Two strictly correlated electrons in a dome-shaped dot with an exponential core

In the continuous plane, two electrons have a density ρ that is the sum of a part ∝ exp(−2r), holding 1.5, and a part ∝ (1 − r²/36)³ for r < 6, holding 0.5. Pairs at distance d repel with w = 1/d − 1/√(d² + 16). V is the least mean repulsion of any plan, a joint distribution of the two positions with density ρ.

Bounds on the repulsion are rounded outwards (lower ones down, upper ones up). Gaps come from the printed numbers.

The distance is at most r₁ + r₂, with equality on opposite sides of the centre. Its mean is therefore at most ∫rρ = 1.5·1 + 0.5·(256/105) ≈ 2.719, and as w is falling and convex, V ≥ w(∫rρ) ≥ 0.161. Convexity also makes it best to match small radii with large ones, since swapping partners brings two distances closer together whenever one pair has both larger radii. With N(r) the mean number within r, the optimal plan has N(r₁) = t and N(r₂) = 2 − t, for t uniform in (0, 1). The two radii meet at r = 1.06.

To bound its energy, cut t into K equal slices. Since w is convex, a pair's mean repulsion in a slice is at least w at its mean distance (Jensen), and at most the chord of w there, drawn across all distances that the positions' ranges allow (w at the least, if they are unbounded). For K = 5, with the chords from unrounded radii:
t | inner radius | outer radius | mean distance | repulsion ≥ | ≤
0 to 0.2 | 0 to 0.312 | 2.92 to ∞ | 0.1970 + 3.668 | 0.0789 | 0.1409
0.2 to 0.4 | 0.312 to 0.491 | 2.14 to 2.92 | 0.4031 + 2.493 | 0.1427 | 0.1522
0.4 to 0.6 | 0.491 to 0.665 | 1.66 to 2.14 | 0.5778 + 1.881 | 0.1937 | 0.2011
0.6 to 0.8 | 0.665 to 0.851 | 1.32 to 1.66 | 0.75651 + 1.4789 | 0.2291 | 0.2354
0.8 to 1 | 0.851 to 1.06 | 1.06 to 1.32 | 0.9539 + 1.186 | 0.2468 | 0.2526

Averaging over the slices, with the last upper bound standing for V in gap/V:
K | V ≥ | V ≤ | gap/V | time
1 | 0.161 | 0.700 | 300% | <0.01 s
2 | 0.173 | 0.289 | 65% | <0.01 s
5 | 0.17824 | 0.19644 | 10% | 0.01 s
20 | 0.17930 | 0.18071 | 0.79% | 0.02 s
100 | 0.179392 | 0.179490 | 0.055% | 0.1 s
500 | 0.1793983 | 0.1794085 | 0.0057% | 0.6 s

The dual certificate is the Kantorovich potential u, with u′(r) = w′(r + f), where f is the partner's radius, and u(∞) = 0. Then u(r₁) + u(r₂) − w(d) is greatest on the plan, where it equals 0.507, so V = ∫ρu − 0.507. Uncertified values:
r | N(r) | f | w(r + f) | u(r) | u(f)
0.059 | 0.010 | 4.79 | 0.047 | 0.506 | 0.048
0.14 | 0.050 | 4.03 | 0.067 | 0.504 | 0.070
0.26 | 0.148 | 3.21 | 0.099 | 0.498 | 0.109
0.4 | 0.296 | 2.49 | 0.143 | 0.488 | 0.163
0.53 | 0.445 | 2.012 | 0.182 | 0.473 | 0.217
0.67 | 0.605 | 1.645 | 0.216 | 0.452 | 0.271
0.8 | 0.747 | 1.399 | 0.236 | 0.430 | 0.314
0.95 | 0.898 | 1.1867 | 0.248 | 0.401 | 0.354
1.1 | 1.032 | 1.026 | 0.250 | 0.371 | 0.386
1.5 | 1.315 | 0.742 | 0.228 | 0.295 | 0.440
2.1 | 1.587 | 0.503 | 0.175 | 0.206 | 0.476
3.2 | 1.850 | 0.261 | 0.100 | 0.109 | 0.498